The spin of five strongly repelling electrons on a seven-site cluster with 11 bonds

The seven sites have one orbital each, and the 11 bonds are 1–2–3–4–5–6, 1–4, 1–6, 2–5, 2–7, 3–6 and 3–7. The Hamiltonian is H = −t Σ hᵢⱼ + U Σ nᵢ↑nᵢ↓, where hᵢⱼ = Σσ (c†ᵢσ cⱼσ + h.c.) hops along a bond. Here t = 1, so energies are in units of t.

This finite Hubbard model holds five electrons, and E(S) is its lowest energy with total spin S. Which spin does the ground state have at large U, and from which U on can that be proved?

Each U that suffices for the proof is rounded up, as are bounds marked ≤. Ratios come from the printed numbers.

The one-electron levels are −3.23607, −1, 0 (three times), 1.23607 and 3. The fully polarized state fills the lowest five, for an energy of −4.2361 at any U. Let T be the hopping, P project on states with no doubly occupied site, and Q = 1 − P. At U = ∞ only PTP is left.

S | multiplets in P | in Q | lowest of T | lowest of PTP
1/2 | 105 | 385 | −8.4721 | −4.2548
3/2 | 84 | 140 | −7.4721 | −4.4259
5/2 | 21 | 0 | −4.2361 | −4.2361

The quartet wins at U = ∞, and since that state feels no repulsion, its energy E* ≈ −4.4259 is an upper bound at every U. For another spin, let γ be the height of PTP above E*, and κ the depth of T below E*, so that Q(H − E*)Q ≥ U − κ. With B = QTP, the Schur complement shows that this spin lies above E* once U > κ + ‖B(PTP − E*)⁻¹B†‖, and more crudely once U > κ + ‖B‖²/γ. For S = 1/2 the crude value is about 4.0462 + 21.62/0.1711. Keeping all of QHQ gives the exact U at which the spin passes E*. Each value is rounded up and verified (0.1 s in all), and covers every larger U. S = 5/2 has no states in Q, and stays above E*.

S | κ | γ | ‖B‖² | U that suffices: crude | with the resolvent | with all of QHQ
1/2 | 4.0462 | 0.1711 | 21.62 | 131 | 75.5 | 69.4

So the ground state is a quartet for every U ≥ 69.4. The crude test asks for 1.89 times that, and the resolvent for 1.09 times. The quartet's own energy is lower at finite U, and an upper bound found at one U holds for all smaller U. Using it in place of E* extends the proof a step at a time.

from U | E(3/2) ≤ | first other spin to reach it | proved down to U
69.4 | −4.5662 | 1/2 | 38.1
38.1 | −4.6774 | 1/2 | 28
28 | −4.7635 | 1/2 | 23.1
23.1 | −4.8304 | 1/2 | 20.4
20.4 | −4.8798 | 1/2 | 18.7
18.7 | −4.9175 | 1/2 | 17.6
17.6 | −4.9454 | 1/2 | 16.8

Together these prove S = 3/2 for all U ≥ 16.8, and one more step would gain under 3%. Uncertified values of E(S) − E*, for the spins that depend on U, are:

U | S = 1/2 | S = 3/2
2 | −2.726 | −2.161
5 | −1.683 | −1.404
10 | −0.929 | −0.848
20 | −0.413 | −0.462
50 | −0.066 | −0.193
100 | 0.052 | −0.098
200 | 0.112 | −0.049

Other electron numbers N < 7 go the same way.

N | E* | other S | κ | γ | ‖B‖² | U with the resolvent | with all of QHQ
2 | −5.4200 (S = 0) | 1 | −1.1839 | 1.1839 | 0.00 | 0 | 0
3 | −5.7375 (S = 1/2) | 3/2 | −1.5014 | 1.5014 | 0.00 | 0 | 0
4 | −5.1326 (S = 1) | 0 | 3.3395 | 0.0114 | 19.89 | 1130 | 1123
4 | the same | 2 | −0.8965 | 0.8965 | 0.00 | 0 | 0
6 | −3.1753 (S = 2) | 0 | 5.2968 | 0.4432 | 25.30 | 39.5 | 33
6 | the same | 1 | 5.2968 | 0.2770 | 22.11 | 55.4 | 49.2
6 | the same | 3 | −0.1753 | 0.1753 | 0.00 | 0 | 0